Band bottom of a hexagonal array of quantum dots with space group P6/mmm

A particle in the infinite continuum has H = −∇²/(4π²) + V. The cell is spanned by two unit vectors 120° apart and a perpendicular one of length 0.8. With centres in fractional coordinates, V = −8 in balls of radius 0.26 centred at (1/3, 2/3, 1/2) and (2/3, 1/3, 1/2); and V = 0 elsewhere. Bound its least energy E₀.

Bounds are rounded outwards (lower ones down, upper ones up), and each term in a sum's upper bound is rounded up. Percentage widths come from the printed numbers.

The balls fill f = 2×(4π/3)×0.26³/(0.8×√3/2) ≈ 0.21253 of the cell. So ⟨V⟩ ≈ −1.7002, its variance is σ² ≈ 10.71, and −8 ≤ E₀ ≤ −1.70. Wave vectors are listed in the reciprocal basis, so exp(2πi G·r) is periodic for integers G = (h, j, l), and |G|² = (4/3)[h² + hj + j² + 1.171875l²]. The ground state is periodic, and every wave but the constant has kinetic energy t = |G|² ≥ 4/3. Temple's bound fails, since 4/3 − 8 doesn't exceed ⟨V⟩. Capping all those t at 4/3 lowers H to 4/3 + V minus 4/3 times the projector on the constant. So E is a lower bound if 4/3 + V − E is positive, with harmonic mean at least 4/3. At E = −7 that mean is 1/(0.21253/(4/3 − 1) + 0.78747/(4/3 + 7)) ≈ 1.366.

The Fourier coefficients are V(G) = V f F S, where F = 3(sin x − x cos x)/x³ at x = 2π|G| × radius, and S is the mean of exp(−2πi G·r) over the centres. Let w sum |V(G)|² over a set of equivalent G, so that by Parseval the w total σ². Off the constant, H ≥ t − 8, so by the Schur complement any E below −20/3 with Σ w/(t − 8 − E) ≤ ⟨V⟩ − E is a lower bound. Try E = −7.57, with F and w calculated from unrounded values:

G | count | t | x | F | S | w | w/(t − 0.43) ≤
(1, 0, 0) | 6 | 4/3 | 1.89 | 0.687 | −0.5 | 2.044 | 2.263
(0, 0, 1) | 2 | 1.5625 | 2.04 | 0.641 | −1 | 2.372 | 2.095
(1, 0, 1) | 12 | 139/48 | 2.78 | 0.412 | 0.5 | 1.476 | 0.599
(1, 1, 0) | 6 | 4 | 3.27 | 0.268 | 1 | 1.246 | 0.350
(2, 0, 0) | 6 | 16/3 | 3.77 | 0.137 | −0.5 | 0.0816 | 0.017
(1, 1, 1) | 12 | 5.5625 | 3.85 | 0.119 | −1 | 0.490 | 0.096
(0, 0, 2) | 2 | 6.25 | 4.08 | 0.070 | 1 | 0.0284 | 0.005
(2, 0, 1) | 12 | 331/48 | 4.29 | 0.032 | 0.5 | 0.00898 | 0.002

The remaining 2.963, or 28% of σ², has t ≥ 91/12 and adds at most 0.415. The total, 5.842, is under ⟨V⟩ − E ≥ 5.869, so E₀ ≥ −7.57, which is worse than −7.

In real space, cut out a ball of radius 0.288 around each dot, with a free (Neumann) wall, which can only lower the energy. These don't overlap, and H ≥ 0 between them. At E = −6.5 the radial solution sin(qr)/r has q ≈ 7.6953, no node, and u′/u ≈ −7.38 at r = 0.26. The outer solution, with decay rate 16.02 and no slope at the wall, has the lower value −7.44 there. Joined, they make a positive u with Hu ≥ Eu, so E₀ ≥ −6.5, which is better than −7.

Now keep all waves below t = Λ, and write [g] for a function's matrix in them. Schur's bound subtracts ([V²] − [V]²)/(Λ − 8 − E) from [V]. Capping the kinetic energy at Λ replaces [V] by [1/(Λ + V − E)]⁻¹ − Λ + E, since a positive g is at least [1/g]⁻¹. Either way, E is a lower bound if t plus that matrix has no eigenvalue below E.

waves | Λ | Ritz (upper) | Schur | capped | width/(⟨V⟩ − E₀) | time
1 | 4/3 | −1.70 | −8.30 | −7.00 | 134% | 5 ms
21 | 4 | −4.94 | −7.86 | −6.14 | 30% | 7 ms
47 | 6.90 | −5.52 | −6.25 | −5.89 | 9.4% | 10 ms
149 | 14.1 | −5.60 | −5.82 | −5.75 | 3.8% | 37 ms
393 | 26.9 | −5.645 | −5.704 | −5.695 | 1.3% | 0.3 s
977 | 148/3 | −5.656 | −5.678 | −5.676 | 0.51% | 2.8 s

So −5.676 ≤ E₀ ≤ −5.656. The table's percentages take ⟨V⟩ − E₀ as 3.9558. From 149 waves on, the width falls about as Λ^−1.6. The Ritz state has kinetic energy 1.7, and 92% of its weight in the balls, which fill 21%.

Second-order perturbation theory has Σw/t ≈ 1.533 + 1.518 + 0.510 + 0.312 + 0.015 + 0.088 + 0.005 + 0.001, plus at most 0.391. Its energy, in [−6.08, −5.68], is provably too low.

At other strengths:

V scaled by | ⟨V⟩ | capped, one wave | E₀ from 393 waves
−1 | 1.70 | 0.24 | [0.440, 0.453]
0.25 | −0.43 | −1.16 | [−0.771, −0.764]
1 | −1.70 | −7.00 | [−5.695, −5.645]
4 | −6.80 | −30.96 | [−29.13, −28.94]